Two strictly correlated electrons in a dot of 16 squares

In the continuous plane, the density ρ is constant on unit squares, listed with their lowest corners: A (1,0) 0.1, B (0,1) 0.1, C (1,1) 0.1, D (2,1) 0.1, E (3,1) 0.2, F (0,2) 0.1, G (1,2) 0.1, H (2,2) 0.1, J (3,2) 0.2, K (0,3) 0.1, L (1,3) 0.1, M (2,3) 0.1, P (3,3) 0.2, Q (0,4) 0.1, R (2,4) 0.1, Y (3,4) 0.2. Pairs at distance d repel with w = 1/√(d² + 1). V is the least mean repulsion of any plan, a joint distribution of the 2 positions with density ρ.

Bounds on V are rounded outwards (lower ones down, upper ones up), and the constant κ is rounded up. Gaps come from the printed numbers.

With ∫rρ = (4.6, 5.6) and ∫r²ρ ≈ 32.13, the mean d² of a pair is at most 2(32.13 − 52.52/2) ≈ 11.7, which would need a fixed centre of mass. As w is falling and convex in d², V ≥ 0.280.

A plan on cell centres becomes a continuous one, with the same distances, when all particles slide together across their cells. This one gives V ≤ 0.313:
probability | cells | d² | repulsion, rounded
0.1 | AM | 10 | 0.302
0.1 | BP | 13 | 0.267
0.1 | CP | 8 | 0.333
0.1 | DY | 10 | 0.302
0.1 | EL | 8 | 0.333
0.1 | ER | 10 | 0.302
0.1 | FJ | 9 | 0.316
0.1 | GY | 8 | 0.333
0.1 | HQ | 8 | 0.333
0.1 | JK | 10 | 0.302

For a lower bound, take any plan and round each coordinate up or down at random, independently and without bias, to a mesh of spacing h. That adds a variance of h²/6 on average, so if w″ ≤ κ the repulsion rises by at most κh²/6 for each pair and axis, or κh²/3 in all. Here w″ peaks at d² = 1.5, and κ = 0.203 suffices. Whatever the plan, each cell's weight goes equally to its corners, giving node occupations m. So for any potential u on the nodes, the rounded plan costs at least the mesh bound, Σmu + min(repulsion − Σu), minimized over all their configurations. For h = 1, with an optimal u rounded:
y = 0, x = 1, 2: m = 0.025, 0.025; u = 0.004, 0.035
y = 1, x = 0, 1, 2, 3, 4: m = 0.025, 0.075, 0.075, 0.075, 0.05; u = 0.004, 0.067, 0.101, 0.108, 0.053
y = 2, x = 0, 1, 2, 3, 4: m = 0.05, 0.1, 0.1, 0.15, 0.1; u = 0.038, 0.112, 0.167, 0.182, 0.127
y = 3, x = 0, 1, 2, 3, 4: m = 0.05, 0.1, 0.1, 0.15, 0.1; u = 0.053, 0.126, 0.233, 0.216, 0.142
y = 4, x = 0, 1, 2, 3, 4: m = 0.05, 0.075, 0.075, 0.15, 0.1; u = 0.038, 0.092, 0.146, 0.153, 0.108
y = 5, x = 0, 1, 2, 3, 4: m = 0.025, 0.025, 0.025, 0.075, 0.05; u = 0, 0.038, 0.072, 0.087, 0.053
Rounded down, Σmu is 0.2448 and the minimum is 0.0472, with particles at (3, 2) and (3, 5).

Finer meshes, with upper bounds from sliding plans across cells of side h (the best of which stands for V in gap/V), give
h | nodes | mesh bound | κh²/3, rounded up | V ≥ | V ≤ | gap/V | time
1 | 27 | 0.292 | 0.068 | 0.224 | 0.313 | 30% | 0.02 s
1/2 | 85 | 0.2980 | 0.0170 | 0.2810 | 0.3037 | 7.6% | 0.03 s
1/3 | 175 | 0.2991 | 0.0076 | 0.2915 | 0.3019 | 3.5% | 0.07 s
1/4 | 297 | 0.2996 | 0.0043 | 0.2953 | 0.3011 | 1.9% | 0.1 s
1/6 | 637 | 0.29999 | 0.00188 | 0.29811 | 0.30060 | 0.83% | 0.6 s
1/8 | 1105 | 0.30008 | 0.00106 | 0.29902 | 0.30047 | 0.48% | 2 s

Averages over the finest plan (uncertified):
one electron in | its partner's position | distance
A, around (1.5, 0.5) | (2.7, 3.6) | 3.3
B, around (0.5, 1.5) | (3.3, 3.3) | 3.3
C, around (1.5, 1.5) | (3.4, 4.2) | 3.3
D, around (2.5, 1.5) | (2.8, 4.6) | 3.2
E, around (3.5, 1.5) | (1.6, 3.8) | 3.0
F, around (0.5, 2.5) | (3.6, 3.0) | 3.2
G, around (1.5, 2.5) | (3.9, 3.7) | 2.9
H, around (2.5, 2.5) | (1.8, 4.0) | 3.1
J, around (3.5, 2.5) | (0.5, 3.3) | 3.2
K, around (0.5, 3.5) | (3.5, 2.3) | 3.3
L, around (1.5, 3.5) | (3.7, 1.6) | 3.0
M, around (2.5, 3.5) | (2.0, 0.7) | 3.2
P, around (3.5, 3.5) | (0.8, 1.8) | 3.3
Q, around (0.5, 4.5) | (3.0, 2.2) | 3.4
R, around (2.5, 4.5) | (2.7, 1.4) | 3.2
Y, around (3.5, 4.5) | (1.9, 1.9) | 3.1